Two electrons in an elliptic quantum dot

Two electrons in a trap with frequencies 1 and 1.2 have the relative Hamiltonian H = p² + ¼[x² + 1.44y²] + λ/r on ℝ², in oscillator units, with λ = 6. E₁ ≤ E₂ ≤ … are its triplet levels that are odd in x and even in y.

Bounds, including ρ, are rounded outwards (lower ones down, upper ones up). Gaps come from the printed numbers.

At λ = 0, the levels (i + ½) + 1.2(j + ½), with i odd and j even, begin with 2.1 at (1, 0), 4.1 at (3, 0), 4.5 at (1, 2), 6.1 at (5, 0), 6.5 at (3, 2), 6.9 at (1, 4) and 8.1 at (7, 0). The tangent 6/r ≥ 9/2.58 − 3r²/2.58³ takes 0.69875 off each squared trap frequency, leaving modes 0.54886 and 0.86096. So E₁ ≥ 4.742 from 3.48837 + 1.5 × 0.54886 + 0.5 × 0.86096 and E₂ ≥ 5.839 from 3.48837 + 3.5 × 0.54886 + 0.5 × 0.86096.

Trial functions are rᵏ cos lθ exp(−0.275r²), with θ the angle from the x axis and |l| ≤ k ≤ D. H sends rᵏ to (l² − k²)rᵏ⁻² + λrᵏ⁻¹ + (1.1k + 1.1)rᵏ + (0.0575 − 0.11 cos²θ)rᵏ⁺², and between l = 1, 3 and 5, cos²θ has diagonal 3/4, 1/2, 1/2 and couplings 1/4 and 1/4.

Levels rise with λ, and if Eₙ₊₁ ≥ ρ, a state with mean η < ρ and variance σ² proves Eₙ ≥ η − σ²/(ρ − η). So start from E₇ ≥ 8.1, and raise λ while the Ritz value of E₆ (D = 28) stays under that.
λ | Ritz values just below η | η − σ²/(ρ − η) | from here on
2.9 | 5.43, 5.81, 7.28, 7.59 | 8.0240 − (1.5×10⁻²⁵)/(8.1 − 8.0240) | E₆ ≥ 8.023
3.9 | 4.22, 5.83, 6.25, 7.63 | 7.9648 − (3.4×10⁻²⁵)/(8.023 − 7.9648) | E₅ ≥ 7.964
4.8 | 4.64, 6.18, 6.63 | 7.9330 − (6.1×10⁻²⁵)/(7.964 − 7.9330) | E₄ ≥ 7.932

At λ = 6, take ρ = 7.932. On the lowest three Ritz vectors, each negative eigenvalue μ of H − ρ against (H − ρ)² gives one of Lehmann's lower bounds ρ + 1/μ, from E₃ down. E₁'s gap is relative to its Coulomb shift 3.06.
D | functions | E₃ | E₂ | E₁ | σ² for E₁ | gap | time
4 | 6 | [6.77, 7.18] | [6.36, 6.69] | [5.1561, 5.1599] | 0.0075 | 0.12% | 8 ms
6 | 12 | [7.1162, 7.1250] | [6.6253, 6.6294] | [5.158576, 5.158599] | 6.1×10⁻⁵ | 0.00075% | 8 ms
8 | 20 | [7.124214, 7.124282] | [6.628228, 6.628283] | [5.15859031, 5.15859046] | 3.8×10⁻⁷ | 4.9×10⁻⁶% | 10 ms
12 | 42 | [7.124276446, 7.124276449] | [6.628271453, 6.628271457] | [5.158590407, 5.158590408] | 1.0×10⁻¹¹ | 3.3×10⁻⁸% | 20 ms
For E₁ alone, ρ = 5.839 would have served too. E₁'s trial state has weights 0.9797, 0.0201, 0.0002 in l = 1, 3, 5, and under 0.0001 in each other l.